Casimir inequalities for the spin-(½, ½, 3/2) Heisenberg triangular tube

Each cell n ∈ ℤ has spins aₙ, bₙ and cₙ of lengths ½, ½ and 3/2 (ħ = 1), and

H = Σₙ [aₙ·aₙ₊₁ + bₙ·bₙ₊₁ + cₙ·cₙ₊₁ − aₙ·bₙ − bₙ·cₙ − aₙ·cₙ].

Bound the ground-state energy per cell, e, in exact rationals by adding angular momenta.

Bounds and percentage ranges are rounded outwards (lower ends down, upper ends up). The gap and percentages come from the printed bounds.

Averaged over n, let x = ⟨aₙ·aₙ₊₁ + bₙ·bₙ₊₁⟩/2, y = ⟨cₙ·cₙ₊₁⟩, z = ⟨aₙ·bₙ⟩ and u = ⟨aₙ·cₙ + bₙ·cₙ⟩/2, so that e = 2x + y − z − 2u. A block here is two groups of spins, with one coupling inside each and one between them. The pairs in a group of total length A add up to [A(A + 1) − Σs(s + 1)]/2, and groups of lengths A ≥ B have a scalar product in [−B(A + 1), AB]. A block's lowest level, averaged over its images under the lattice's symmetries, is a linear inequality on the means, and a linear program combines these.

Single bonds give x ≥ −3/4, y ≥ −15/4, z ≤ 1/4 and u ≤ 3/4, so e ≥ −3/2 − 15/4 − 1/4 − 3/2 = −7.

Blocks of three spins:
- a₂·(a₁ + a₃) ≥ −½×(1 + 1), so x ≥ −1/2 (the last optimum had −3/4).
- c₂·(c₁ + c₃) ≥ −3/2×(3 + 1), so y ≥ −3 (was −15/4).
Then e = 2x + y − z − 2u ≥ −1 − 3 − 1/4 − 3/2 = −23/4 = −5.75. An optimal point is x = −1/2, y = −3, z = 1/4, u = 3/4. Such blocks of four, five or six gain nothing in x, y, z and u alone.

All two-group blocks of up to six among seven consecutive spins (ordered a₁, b₁, c₁, a₂, …), with 10 unknowns, stay at −23/4.

From above, take products of blocks in which two groups at full length are coupled to their least total spin. The projection theorem gives the moments, and a bond between blocks has their product. Periods of 1, 2 and 3 cells were searched.
- Single spins, repeated every two cells: point a₁, b₁, c₁ up and a₂, b₂, c₂ down. Then x = −1/4, y = −9/4, z = 1/4 and u = 3/4, so e ≤ −9/2 = −4.5.
- Pairs: nothing lower was found.
- Up to four spins: nothing lower was found.

Numerically, locally translation-invariant density matrices on 9 spins certify e ≥ −5.228 (1 s for the best cluster tried), and a matrix-product state of bond dimension 32 certifies e ≤ −5.079 (2 s). The gap between the rational bounds −23/4 and −9/2 is 1.25, about 25% of |e| ≈ 5.079. By the numerical bounds, the rational lower bound's own error is 41 to 54% of that gap.

The matrix-product state has x = −0.357, y = −2.725, z = 0.235 and u = 0.703 (uncertified). Its excess over −23/4 is the sum of each inequality's slack times its multiplier:

inequality | slack | multiplier | product
x ≥ −1/2 | 0.143 | 2 | 0.286
y ≥ −3 | 0.275 | 1 | 0.275
z ≤ 1/4 | 0.015 | 1 | 0.015
u ≤ 3/4 | 0.047 | 2 | 0.094

These products, from the rounded means, add up to 0.670.